Bose–Hubbard model on the hyperkagome lattice at filling 3/2

Each site of the infinite hyperkagome lattice (corner-sharing triangles in three dimensions) holds any number of bosons, n = b†b. A site has 4 neighbours.
H = −Σ_⟨ij⟩ K_ij + Σ u_i, with K_ij = b_i†b_j + h.c. and u = 5n(n − 1).
Bound e, the lowest energy per site at mean density ⟨n⟩ = 3/2.

Bounds and percentage ranges are rounded outwards (lower ends down, upper ends up). Gaps and other percentages come from the printed numbers.

Anderson's bound writes H as a sum of overlapping cluster Hamiltonians h, each at least its lowest level. A chemical potential handles the density: replacing u by v = u − 5n shifts e by −7.5. Each h conserves N = Σ n, so small N can be diagonalized (levels at or near the minimum are rounded down, to certified floors). For the tail of large N, h is bounded by a sum of one-site floors, since ±K_ij ≤ n_i + n_j.
A bond has h = −K₁₂ + ¼(v₁ + v₂). On |2, 1⟩, |3, 0⟩ (symmetrized) it is [−13/4, −√3; −√3, 15/4]. For N = 0…4 the lowest levels are 0, −2.25, −3.608, −3.6552, −2.541. For whole n the floor is 1.25n² − 3.5n ≥ 3n − 8.25 on each end, so h ≥ 3N − 16.5, which is at least −1.5 from N = 5 on. So e ≥ 7.5 + 2 × (−3.6552) ≥ 0.189.

For the star of bonds around a site, let h be 0.58u − 4.55n at the centre, plus the mean of 0.42u − 2.93n − 2K over its 4 neighbours. For N = 0…10 the lowest levels are 0, −4.796, −6.334, −7.575, −8.589, −9.381, −9.909, −10.1605, −10.1595, −9.915, −9.418, and none is below −8.660 from there to N = 13. For whole n the floor is 2.9n² − 9.45n ≥ n − 9.3 on the centre and 0.525n² − 1.7575n ≥ n − 3.5475 on each of 4 tips, so h ≥ N − 23.49, which is at least −9.49 from N = 14 on. The stars add up to H with u replaced by u − 7.48n, so e ≥ 11.22 − 10.1605 ≥ 1.059.

Trial states bound e from above. The best Gutzwiller product of one-site states that was found has probabilities P(0), P(1), … ≈ 0.042, 0.480, 0.418, 0.058, 0.002, <0.001, … with |⟨b⟩| = 1.07. From its unrounded amplitudes, on-site energy 6.0663 and hopping −4.5652 give e ≤ 1.502. Products of clusters of 2 sites, holding 1/4 of the bonds, give 1.468. Those of 3 sites, holding 1/2 of the bonds, give 1.420.

In the table, a cluster's bonds first have equal weights within a class, each with its share of its ends. Then each u, n and bond gets its own weight. The chemical potential is optimized for every entry. Sectors up to the listed N are certified one by one, on symmetric states, which hold the lowest level by Perron–Frobenius. A double star is a bond and every bond that touches it. A star's rim is the bonds among its tips. 'With all neighbours' adds every adjacent site, and all bonds among them. Gaps from the reweighted bounds to 1.420 are relative to T = 4.60, the size of the hopping energy in the cluster product.
clusters | sites | N ≤ | states in the largest sector | e ≥ (equal) | e ≥ (reweighted) | gap | seconds
bonds | 2 | 24 | 13 | 0.189 | 0.189 | 27% | 0.07
triangles | 3 | 8 | 10 | 0.811 | 0.811 | 13% | 0.03
stars | 5 | 13 | 194 | 1.049 | 1.060 | 7.8% | 0.2
stars with their rims | 5 | 13 | 386 | 1.013 | 1.061 | 7.8% | 0.4
double stars | 7 | 21 | 46627 | 1.119 | 1.141 | 6.1% | 18
bonds with all neighbours | 7 | 21 | 46627 | 1.079 | 1.141 | 6.1% | 18

Once averaged over the lattice's symmetries, a state has the same ⟨n⟩, ⟨u⟩ and ⟨K⟩ throughout each class, and reweighting exploits that. The optimum of the equally weighted double stars has these uncertified averages:
part | averages | its best share of the class's u or K
α: 2 sites of degree 4 | ⟨n⟩ = 1.50, ⟨u⟩ = 6.01 | 0.68
β: 1 site of degree 2 | ⟨n⟩ = 1.50, ⟨u⟩ = 5.88 | 0.11
γ: 4 sites of degree 1 | ⟨n⟩ = 1.50, ⟨u⟩ = 5.74 | 0.21
1 bond α–α | ⟨K⟩ = 2.32 | 0.26
2 bonds α–β | ⟨K⟩ = 2.41 | 0.24
4 bonds α–γ | ⟨K⟩ = 2.41 | 0.50
After reweighting, ⟨u⟩ = 5.92 on sites and ⟨K⟩ = 2.39 on bonds. Leaving the weights of n, of u or of the bonds unoptimized gives 1.127, 1.124 or 1.126. With all weights free, also making equivalent sites agree on every P(n) up to n = 5 adds nothing visible. At the reweighted optimum (1.141) the 7-site cluster has N = 10 and 11 with weights 0.50 and 0.50, and P(n) ≈ 0.037, 0.479, 0.432, 0.051, 0.001, <0.001, … on a site of degree 4, against 0.040, 0.480, 0.422, 0.056, 0.002, <0.001, … in the cluster product. Thus 1.141 ≤ e ≤ 1.420, and the Gutzwiller bound is too high by 1.7% to 7.9% of T.

With the hopping scaled by s, using reweighted stars with their rims:
s | e ≥ | Gutzwiller e ≤ | its largest |⟨b⟩|
1/4 | 4.257 | 4.394 | 0.85
1/2 | 3.314 | 3.577 | 0.95
3/4 | 2.234 | 2.597 | 1.02
5/4 | −0.180 | 0.324 | 1.10
3/2 | −1.469 | −0.913 | 1.12
2 | −4.145 | −3.505 | 1.15
As e is concave in s, the true hopping energy at s = 1 is at least (−4.145 − 1.42)/1 = −5.565 and at most (1.42 − 3.314)/0.5 = −3.788.